Testing a local energy checked on a grid for a Hulthén potential with exponential terms

(a) A particle in three dimensions has H = −∇² + V with V = −16/(e^r − 1) − e^(−r) (ħ²/2m = 1). E₀ is its lowest energy. The ground state has no node, so work among s states. On u = rψ, with u(0) = 0, H acts as −u″ + Vu. Put z = 1 − e^(−r) ∈ (0, 1), so that z′ = 1 − z and V = −16/z + 15 + z. Let C be the least value of Hξ/ξ at z = 1/4, 1/2 and 3/4, where ξ > 0 stands for u and has −ξ′/ξ = 7 − 2/z. Prove or refute the claim E₀ ≥ C.
(b) As in (a), with V = −16/(e^r − 1) − 4e^(−r) (which becomes −16/z + 12 + 4z).
(c) As in (a), with V = −16/(e^r − 1) − 10e^(−r) (which becomes −16/z + 6 + 10z) and −ξ′/ξ = 9 − 3/z.

Bounds are rounded outwards (lower ones down, upper ones up). Gaps and percentages come from the rounded numbers as printed.

(a) The local energy is −16/z + 15 + z + (2/z² − 2/z) − (4/z² − 28/z + 49) = −2/z² + 10/z − 34 + z, with the values
  z = 1/4: −32 + 40 − 34 + 1/4 = −103/4
  z = 1/2: −8 + 20 − 34 + 1/2 = −43/2
  z = 3/4: −32/9 + 40/3 − 34 + 3/4 = −845/36
so C = −103/4 = −25.75. But at z = 1/8 it is −128 + 80 − 34 + 1/8 = −655/8, which is lower, so Barta's inequality with ξ does not give C.

The state u = z e^(−ar) has ⟨zⁿ⁺¹⟩/⟨zⁿ⟩ = (n + 3)/(2a + n + 3), and kinetic energy a(a + 1). So ⟨H⟩ = a(a + 1) − 16(a + 1) + 15 + 3/(2a + 3), which has a minimum near a = 7.51, and a = 8 gives E₀ ≤ 72 − 144 + 15 + 3/19 = −1080/19 < −56.842105. That is less than C, so the claim is false.

A valid lower bound. Let E₁ be the bottom of the rest of the spectrum in this sector. The Hulthén potential V₀ = −17/z has levels eₙ = −(17 + (n + 1)²)²/(2n + 2)² while (n + 1)² < 17, and a continuum from −17. Since
  z(V − V₀ − 17) = 1 − 2z + z² = (1 − z)² ≥ 0
min–max gives E₁ ≥ −441/16 + 17 = −169/16 > −12. If E₁ ≥ ρ, then (H − E₀)(H − ρ) ≥ 0, so a state of mean energy η < ρ and variance σ² gives Temple's bounds η − σ²/(ρ − η) ≤ E₀ ≤ η.

For u = φ = z e^(−15r/2), (H + 229/4)u = zφ. Averaging over the normalized φ², ⟨zⁿ⁺¹⟩/⟨zⁿ⟩ = (n + 3)/(n + 18), so ⟨z⟩ = 1/6 and ⟨z²⟩ = 2/57. Then
  (u, (H + 229/4)u) = ⟨z⟩ = 1/6
  ‖(H + 229/4)u‖² = ⟨z²⟩ = 2/57
so η = −229/4 + 1/6 = −685/12 and σ² = 2/57 − (1/6)² = 5/684. Thus E₀ ≥ −685/12 − (5/684)/(−12 + 685/12) > −57.083496.

So −57.083496 ≤ E₀ ≤ −57.083333, a gap of 0.00029% of the binding energy. Numerically (uncertified) E₀ ≈ −57.0834413. On the same scale the lower bound misses it by under 0.0001%, and the upper bounds −56.842105 and −57.083333 by 0.42% and 0.00019%. C = −25.75 lies above the numerical E₀ by 55% of that scale.

(b) The local energy is −16/z + 12 + 4z + (2/z² − 2/z) − (4/z² − 28/z + 49) = −2/z² + 10/z − 37 + 4z, with the values
  z = 1/4: −32 + 40 − 37 + 1 = −28
  z = 1/2: −8 + 20 − 37 + 2 = −23
  z = 3/4: −32/9 + 40/3 − 37 + 3 = −218/9
so C = −28. But at z = 1/8 it is −128 + 80 − 37 + 1/2 = −169/2, which is lower, so Barta's inequality with ξ does not give C.

The state u = z e^(−ar) has ⟨zⁿ⁺¹⟩/⟨zⁿ⟩ = (n + 3)/(2a + n + 3), and kinetic energy a(a + 1). So ⟨H⟩ = a(a + 1) − 16(a + 1) + 12 + 12/(2a + 3), which has a minimum near a = 7.54, and a = 8 gives E₀ ≤ 72 − 144 + 12 + 12/19 = −1128/19 < −59.36. That is less than C, so the claim is false.

A valid lower bound. For real W(r), integrating ‖u′ + Wu‖² by parts gives H = A†A + U, with A = d/dr + W and U = V + W′ − W² (it is enough to treat u that vanish near r = 0). As A†A ≥ 0, E₀ ≥ inf U, and a number lies under U if the difference can be written with no negative term. With W = a/z + b, U = −(a² + a)/z² + (−2ab + a − 16)/z + 12 − b² + 4z, and inf U is largest near a = −1.00 and b = 8.53. For W = 213/25 − 1/z,
  W′ = 1/z² − 1/z and W² = 1/z² − 426/(25z) + 45369/625
  U = 1/(25z) − 37869/625 + 4z
  z(U + 299/5) = 1/25 − 494z/625 + 4z² = 4(z − 1/10)² + 6z/625 ≥ 0
so E₀ ≥ −299/5 = −59.8.

So −59.80 ≤ E₀ ≤ −59.36, a gap of 0.74% of the binding energy. Numerically (uncertified) E₀ ≈ −59.585. On the same scale the lower bound misses it by 0.36%, and the upper by 0.38%. C = −28 lies above the numerical E₀ by 53% of that scale.

(c) The local energy is −16/z + 6 + 10z + (3/z² − 3/z) − (9/z² − 54/z + 81) = −6/z² + 35/z − 75 + 10z, with the values
  z = 1/4: −96 + 140 − 75 + 5/2 = −57/2
  z = 1/2: −24 + 70 − 75 + 5 = −24
  z = 3/4: −32/3 + 140/3 − 75 + 15/2 = −63/2
so C = −63/2 = −31.5. But at z = 1/6 it is −216 + 210 − 75 + 5/3 = −238/3, which is lower, so Barta's inequality with ξ does not give C.

The state u = z e^(−ar) has ⟨zⁿ⁺¹⟩/⟨zⁿ⟩ = (n + 3)/(2a + n + 3), and kinetic energy a(a + 1). So ⟨H⟩ = a(a + 1) − 16(a + 1) + 6 + 30/(2a + 3), which has a minimum near a = 7.59, and a = 8 gives E₀ ≤ 72 − 144 + 6 + 30/19 = −1224/19 < −64.42. That is less than C, so the claim is false.

A valid lower bound. With W = a/z + b, U = −(a² + a)/z² + (−2ab + a − 16)/z + 6 − b² + 10z, and inf U is largest near a = −1.00 and b = 8.57. For W = 43/5 − 1/z,
  W′ = 1/z² − 1/z and W² = 1/z² − 86/(5z) + 1849/25
  U = 1/(5z) − 1699/25 + 10z
  z(U + 1629/25) = 1/5 − 14z/5 + 10z² = 10(z − 7/50)² + 1/250 ≥ 0
so E₀ ≥ −1629/25 = −65.16.

So −65.16 ≤ E₀ ≤ −64.42, a gap of 1.1% of the binding energy. Numerically (uncertified) E₀ ≈ −64.594. On the same scale the lower bound misses it by 0.88%, and the upper by 0.27%. C = −31.5 lies above the numerical E₀ by 51% of that scale.